Handy–Bessis bounds for the potential x⁶ − 3x³ + 3x on x > 0

A particle is held in x > 0 by a hard wall, where ψ = 0. It has H = ½p² + V, with V = x⁶ − 3x³ + 3x and ħ = m = 1. V has a local minimum of 1.00 at x ≈ 1.00; a local maximum of 1.20 at x ≈ 0.634. Bound the lowest level, E₀.

Bounds, including derived ones, are rounded outwards (lower ones down, upper ones up). Widths come from the printed numbers.

The lowest state has no node, so μₜ = ∫xᵗψ dx are the moments of a positive measure. For a test function h, (H − E)h = R with
  R = −0.5h″ + (x⁶ − 3x³ + 3x − E)h.
At E = E₀, ∫Rψ dx = −σh(0), where σ = 0.5|ψ′| at x = 0. Taking h = xᵗ gives
  μₜ₊₆ − 3μₜ₊₃ + 3μₜ₊₁ − Eμₜ − 0.5t(t − 1)μₜ₋₂ + σδₜ₀ = 0
With μ₀ = 1, in terms of E, μ₁, μ₂, μ₃, μ₄, μ₅ and μ₆,
  σ = E − 3μ₁ + 3μ₃ − μ₆
  μ₇ = Eμ₁ − 3μ₂ + 3μ₄
  μ₈ = 1 + Eμ₂ − 3μ₃ + 3μ₅
  μ₉ = 3μ₁ + Eμ₃ − 3μ₄ + 3μ₆

Their Hankel matrix must be positive, also when weighted by x. For instance,
  μ₅μ₇ − μ₆² = Eμ₁μ₅ − 3μ₂μ₅ + 3μ₄μ₅ − μ₆² ≥ 0
  μ₆μ₈ − μ₇² = μ₆ − E²μ₁² + 6Eμ₁μ₂ − 6Eμ₁μ₄ − 9μ₂² + 18μ₂μ₄ + Eμ₂μ₆ − 3μ₃μ₆ − 9μ₄² + 3μ₅μ₆ ≥ 0
Where that fails, some h has R > 0 and is not negative at a wall, which the integral above forbids at E₀. At E = 2.3,
  h = x⁴ − 3x³ − 0.4x² + 4.9x + 0.04
  h″ = 12x² − 18x − 0.8
  R = x¹⁰ − 3x⁹ − 0.4x⁸ + 1.9x⁷ + 9.04x⁶ + 4.2x⁵ − 26x⁴ + 5.58x³ + 9.62x² − 2.15x + 0.308
R is positive for x > 0, with minimum 0.045 at x ≈ 1.05. As h > 0 too, the local energy E + R/h exceeds E, and E₀ > 2.3 (Barta).
At E = 3.4,
  h = x⁶ − 3x⁵ − 7x⁴ + 27x³ − 8x² − 19.2x + 0.1
  h″ = 30x⁴ − 60x³ − 84x² + 162x − 16
  R = x¹² − 3x¹¹ − 7x¹⁰ + 24x⁹ + x⁸ + 4.8x⁷ − 93.3x⁶ + 13.2x⁵ + 147.4x⁴ − 86.1x³ + 11.6x² − 15.42x + 7.66
R is positive for x > 0, with minimum 0.074 at x ≈ 0.575. Here h(0) = 0.1, and h changes sign at x ≈ 0.00520 and 1.69. Kept only where h < 0, so that hR < 0, the test function is a trial state of energy below E, so E₀ < 3.4.
The table has the best bounds found as more moments are used, each with an exactly checked h. Diagonalization guides the search for E. The interval's width is relative to the first excitation energy, E₁ − E₀ ≈ 5.08.

moments up to | matrix size | E₀ | width | seconds
x⁶ | 4 | ≥ −0.1 | — | 0.03
x⁸ | 5 | ≥ −0.1 | — | 0.03
x¹⁰ | 6 | ≥ 2.45 | — | 0.04
x¹² | 7 | [2.63, 3.24] | 0.12 | 0.05
x¹⁴ | 8 | [2.77, 2.99] | 0.043 | 0.06
x¹⁶ | 9 | [2.879, 2.943] | 0.013 | 0.08
x²⁰ | 11 | [2.8991, 2.9037] | 9.1×10⁻⁴ | 0.1
x²⁴ | 13 | [2.90003, 2.90031] | 5.5×10⁻⁵ | 0.2
x²⁸ | 15 | [2.900098, 2.900114] | 3.1×10⁻⁶ | 0.2
x³² | 17 | [2.9001057, 2.90010671] | 2.0×10⁻⁷ | 0.3

With moments up to x¹²: without the matrix weighted by x, only E₀ ≥ 0.08 is found. Any positive factor may multiply both the measure and the test function, which changes the recursion. With moments up to x¹², and factors scaled to the diagonalized state's size:

factor | E₀ | width
exp(−0.7x) | [2.69, 3.5] | 0.16
exp(−2x) | [2.51, 3.8] | 0.25
exp(−5x) | [2.3, 3.9] | 0.31
exp(−0.4x²) | [2.77, 3.39] | 0.12
exp(−x²) | [2.61, 3.08] | 0.093
exp(−2x²) | [2.74, 3.32] | 0.11

With the factor exp(−x²),
  R = −0.5h″ + 2xh′ + (x⁶ − 3x³ − 2x² + 3x + 1 − E)h
  μₜ₊₆ − 3μₜ₊₃ − 2μₜ₊₂ + 3μₜ₊₁ + [(2t + 1) − E]μₜ − 0.5t(t − 1)μₜ₋₂ + σδₜ₀ = 0
At E = 2.86,
  h = x⁸ − 4x⁷ + 5.2x⁶ − 3x⁵ + 0.8x⁴ + 1.04x³ − 0.44x² + 2.34x + 0.002
  h′ = 8x⁷ − 28x⁶ + 31.2x⁵ − 15x⁴ + 3.2x³ + 3.12x² − 0.88x + 2.34
  h″ = 56x⁶ − 168x⁵ + 156x⁴ − 60x³ + 9.6x² + 6.24x − 0.88
  R = x¹⁴ − 4x¹³ + 5.2x¹² − 6x¹¹ + 10.8x¹⁰ − 3.56x⁹ + 0.3x⁸ − 27.02x⁷ + 11.01x⁶ + 61.22x⁵ − 76.108x⁴ + 28.2996x³ + 1.2744x² − 2.7864x + 0.43628
R is positive for x > 0, with minimum 0.0028 at x ≈ 0.692. Also h > 0, so E₀ > 2.86.
At E = 3.05,
  h = x⁸ − 10x⁷ + 30x⁶ − 10x⁵ − 34x⁴ + 23.6x³ − 10.4x² − 32x + 0.02
  h′ = 8x⁷ − 70x⁶ + 180x⁵ − 50x⁴ − 136x³ + 70.8x² − 20.8x − 32
  h″ = 56x⁶ − 420x⁵ + 900x⁴ − 200x³ − 408x² + 141.6x − 20.8
  R = x¹⁴ − 10x¹³ + 30x¹² − 13x¹¹ − 6x¹⁰ − 43.4x⁹ − 56.45x⁸ + 60.5x⁷ + 237.72x⁶ + 12.5x⁵ − 464.7x⁴ + 225.96x³ + 87.68x² − 69.14x + 10.359
R is positive for x > 0, with minimum 0.049 at x ≈ 0.311. Here h(0) = 0.02, and h changes sign at x ≈ 6.25×10⁻⁴ and 1.74, so E₀ < 3.05.

moments up to | E₀ with this factor | width | seconds
x⁶ | ≥ −0.5 | — | 0.03
x⁸ | ≥ 0.9 | — | 0.1
x¹⁰ | [2.3, 3.6] | 0.26 | 0.04
x¹² | [2.61, 3.08] | 0.093 | 0.06
x¹⁴ | [2.873, 3.01] | 0.027 | 0.06
x¹⁶ | [2.874, 2.908] | 0.0067 | 0.07
x²⁰ | [2.8994, 2.9013] | 3.7×10⁻⁴ | 0.1
x²⁴ | [2.900087, 2.90020] | 2.2×10⁻⁵ | 0.2
x²⁸ | [2.9001040, 2.9001090] | 9.8×10⁻⁷ | 0.2
x³² | [2.90010621, 2.90010648] | 5.3×10⁻⁸ | 0.4

Let E* be the lowest level for V = x⁶ − 1.5x³ + 3x. With test functions exp(−x²) h,
  R = −0.5h″ + 2xh′ + (x⁶ − 1.5x³ − 2x² + 3x + 1 − E)h
  μₜ₊₆ − 1.5μₜ₊₃ − 2μₜ₊₂ + 3μₜ₊₁ + [(2t + 1) − E]μₜ − 0.5t(t − 1)μₜ₋₂ + σδₜ₀ = 0
  σ = −1 + E − 3μ₁ + 2μ₂ + 1.5μ₃ − μ₆
  μ₇ = −3μ₁ + Eμ₁ − 3μ₂ + 2μ₃ + 1.5μ₄
  μ₈ = 1 − 5μ₂ + Eμ₂ − 3μ₃ + 2μ₄ + 1.5μ₅
At E = 3.8,
  h = x⁶ − 4x⁵ + 4.6x⁴ − 1.8x³ − 0.26x² + 3.3x + 0.003
  h′ = 6x⁵ − 20x⁴ + 18.4x³ − 5.4x² − 0.52x + 3.3
  h″ = 30x⁴ − 80x³ + 55.2x² − 10.8x − 0.52
  R = x¹² − 4x¹¹ + 4.6x¹⁰ − 3.3x⁹ + 3.74x⁸ + 7.4x⁷ − 9.297x⁶ − 11.01x⁵ − 0.91x⁴ + 26.8555x³ − 18.018x² + 2.769x + 0.2516
R is positive for x > 0, with minimum 0.0081 at x ≈ 0.475. Also h > 0, so E* > 3.8.
At E = 4.3,
  h = x⁴ − x² − 3.5x + 0.006
  h′ = 4x³ − 2x − 3.5
  h″ = 12x² − 2
  R = x¹⁰ − x⁸ − 5x⁷ − 1.994x⁶ + 4.5x⁵ + 11.95x⁴ + 3.991x³ − 17.212x² + 4.568x + 0.9802
R is positive for x > 0, with minimum 0.014 at x ≈ 0.644. Here h(0) = 0.006, and h changes sign at x ≈ 0.00171 and 1.74, so E* < 4.3.
Moments up to x³² put E* in [3.91629457, 3.91629462], and E* − E₀ in [1.01618809, 1.01618841].